Freezing one spin at a time: a lower bound for a 16-site piece of the square lattice in the Hubbard model

The sites, with one orbital each, lie on a square grid:

     1   2
 3   4   5
 6   7   8   9  10  11
        12  13  14  15
                16

The 21 nearest-neighbour bonds are 1–2, 3–4–5, 6–7–8–9–10–11, 12–13–14–15, 1–4, 2–5, 3–6, 4–7, 5–8, 8–12, 9–13, 10–14, 11–15 and 14–16. The Hamiltonian is H = −Σ tᵢⱼhᵢⱼ + U Σ nᵢ↑nᵢ↓, where hᵢⱼ = Σσ (c†ᵢσ cⱼσ + h.c.) hops along a bond. The hopping tᵢⱼ is 0.5 on the diagonals 1–3, 1–5, 2–4, 3–7, 4–6, 4–8, 5–7, 5–9, 7–12, 8–13, 9–12, 9–14, 10–13, 10–15, 11–14, 13–16 and 15–16, and 1 on the other bonds, with U = 4.

We bound E₀, the lowest energy of this finite lattice model with 14 electrons, from below using only 16×16 matrices.

Bounds are rounded outwards (lower ones down, upper ones up), unless marked “about”. Gaps and percentages come from the printed numbers.

The one-electron levels are −4.02483, −3.31220, −1.97162, −1.44778, −0.66869, −0.37879, 0.10644, 0.55445, 0.85486, 1.07278, 1.11261, 1.32831, 1.50839, 1.60702, 1.80403 and 1.85502, so 14 free electrons close a shell below a gap of 0.44801. Minimizing the one-body part and the interaction separately gives about −23.39. From above, the best determinant found, which breaks spin symmetry with |n↑ − n↓| up to 0.75, gives −12.382 and a matrix-product state of bond dimension 200 gives E₀ ≤ −14.439, a correlation energy of 2.057.

Every multiplet has a state with seven electrons of each spin. Write H = H↑ + H↓, where H↑ has the up spins' one-body terms and half of the interaction. The down electrons don't move in H↑ (a Falicov–Kimball model), so its minimum is found by freezing them on seven sites, raising those by 2, and filling the lowest seven levels. H↓ has the same minimum. There are 11,440 patterns, and all were bounded in interval arithmetic in 0.8 s. These are the lowest eight and the highest two. A bond is cut if just one of its ends holds a frozen electron.

frozen on | equivalent patterns | nearest-neighbour bonds cut | moving electrons there | energy ≥
{2, 4, 6, 8, 13, 14, 15} | 1 | 17 | 1.22 | −8.0460
{2, 4, 6, 8, 10, 13, 15} | 1 | 20 | 1.20 | −8.0387
{2, 3, 4, 8, 13, 14, 15} | 1 | 15 | 1.22 | −8.0071
{2, 3, 4, 7, 13, 14, 15} | 1 | 12 | 1.23 | −8.0043
{2, 4, 6, 8, 10, 14, 15} | 1 | 17 | 1.25 | −7.9941
{2, 3, 4, 8, 10, 13, 15} | 1 | 18 | 1.20 | −7.9896
{2, 3, 4, 7, 9, 11, 14} | 1 | 16 | 1.21 | −7.9773
{2, 4, 8, 10, 13, 14, 15} | 1 | 16 | 1.26 | −7.9706
{6, 11, 12, 13, 14, 15, 16} | 1 | 6 | 1.68 | −6.7144
{9, 11, 12, 13, 14, 15, 16} | 1 | 5 | 1.73 | −6.6882

With {2, 4, 6, 8, 13, 14, 15} frozen, the filled levels are −3.242, −2.503, −1.286, −0.810, −0.401, −0.044 and 0.240, and the next is 1.015. Before rounding, the filled levels add up to the table's first energy, so E₀ ≥ 2×(−8.0460) = −16.0920. That closes 82% of the distance from −23.39 to the upper bound and leaves 80% of the correlation energy.

Nothing yet makes the frozen and the moving electrons share one density, as the two spins do at Sᶻ = 0 in any multiplet. Adding Σ wᵢ(nᵢ↑ − nᵢ↓) to H↑ and subtracting it from H↓ leaves H unchanged, and keeps the halves mirror images. A moving electron now pays wᵢ and a frozen one −wᵢ. The table gives densities per spin and site for the pattern above, each rounded on its own, and tuned values of w, with w₁ = 0.

site | frozen | moving | trial state | w
1 | 0 | 0.68 | 0.45 | 0
2 | 1 | 0.16 | 0.46 | −0.03
3 | 0 | 0.63 | 0.42 | 0
4 | 1 | 0.18 | 0.38 | −0.1
5 | 0 | 0.62 | 0.42 | −0.01
6 | 1 | 0.16 | 0.43 | 0.02
7 | 0 | 0.57 | 0.39 | −0.01
8 | 1 | 0.19 | 0.41 | −0.04
9 | 0 | 0.59 | 0.45 | −0.01
10 | 0 | 0.46 | 0.46 | 0.03
11 | 0 | 0.66 | 0.47 | 0
12 | 0 | 0.78 | 0.47 | 0.04
13 | 1 | 0.18 | 0.42 | −0.01
14 | 1 | 0.20 | 0.43 | 0.02
15 | 1 | 0.15 | 0.46 | −0.05
16 | 0 | 0.79 | 0.48 | 0.1

lowest patterns now | bonds cut | filled levels' sum ≥ | Σw over the pattern | energy ≥
{2, 6, 8, 10, 13, 15, 16} | 17 | −7.7904 | 0.02 | −7.8104
{2, 4, 6, 8, 10, 15, 16} | 18 | −7.8795 | −0.07 | −7.8095
{1, 3, 5, 7, 11, 12, 16} | 15 | −7.6881 | 0.12 | −7.8081
{1, 4, 6, 10, 13, 15, 16} | 15 | −7.8166 | −0.01 | −7.8066
{1, 3, 5, 7, 9, 12, 16} | 16 | −7.6962 | 0.11 | −7.8062
{2, 4, 6, 10, 13, 15, 16} | 17 | −7.8462 | −0.04 | −7.8062

So E₀ ≥ 2×(−7.8104) = −15.6208, and the gap shrinks by 29%, to 57% of the correlation energy. For other U and electron numbers N the same steps give:

U | N | a lowest pattern at w = 0 | bonds cut | E₀ ≥ | with tuned w | E₀ ≤ (determinant)
−4 | 14 | {1, 5, 6, 9, 11, 12, 16} | 15 | −41.374 | −40.909 | −37.720
0.5 | 14 | {2, 4, 6, 7, 8, 13, 14} | 14 | −22.147 | −21.913 | −21.812
2 | 14 | {2, 4, 6, 8, 13, 14, 15} | 17 | −19.049 | −18.507 | −17.104
8 | 14 | {2, 4, 6, 8, 10, 13, 15} | 20 | −12.578 | −12.322 | −8.183
16 | 14 | {1, 3, 5, 7, 12, 13, 15} | 15 | −9.717 | −9.590 | −5.552
4 | 8 | {11, 13, 15, 16} | 6 | −19.614 | −18.897 | −17.325
4 | 10 | {4, 9, 10, 12, 16} | 11 | −19.536 | −19.137 | −16.911
4 | 12 | {1, 4, 6, 12, 13, 15} | 11 | −18.205 | −17.882 | −15.081
4 | 16 | {2, 4, 6, 8, 10, 13, 14, 15} | 18 | −12.578 | −12.282 | −9.027
4 | 18 | {3, 4, 5, 7, 8, 9, 10, 13, 14} | 9 | −7.202 | −5.932 | −2.460
4 | 20 | {4, 5, 6, 7, 8, 9, 10, 12, 13, 14} | 7 | 0.178 | 1.291 | 4.350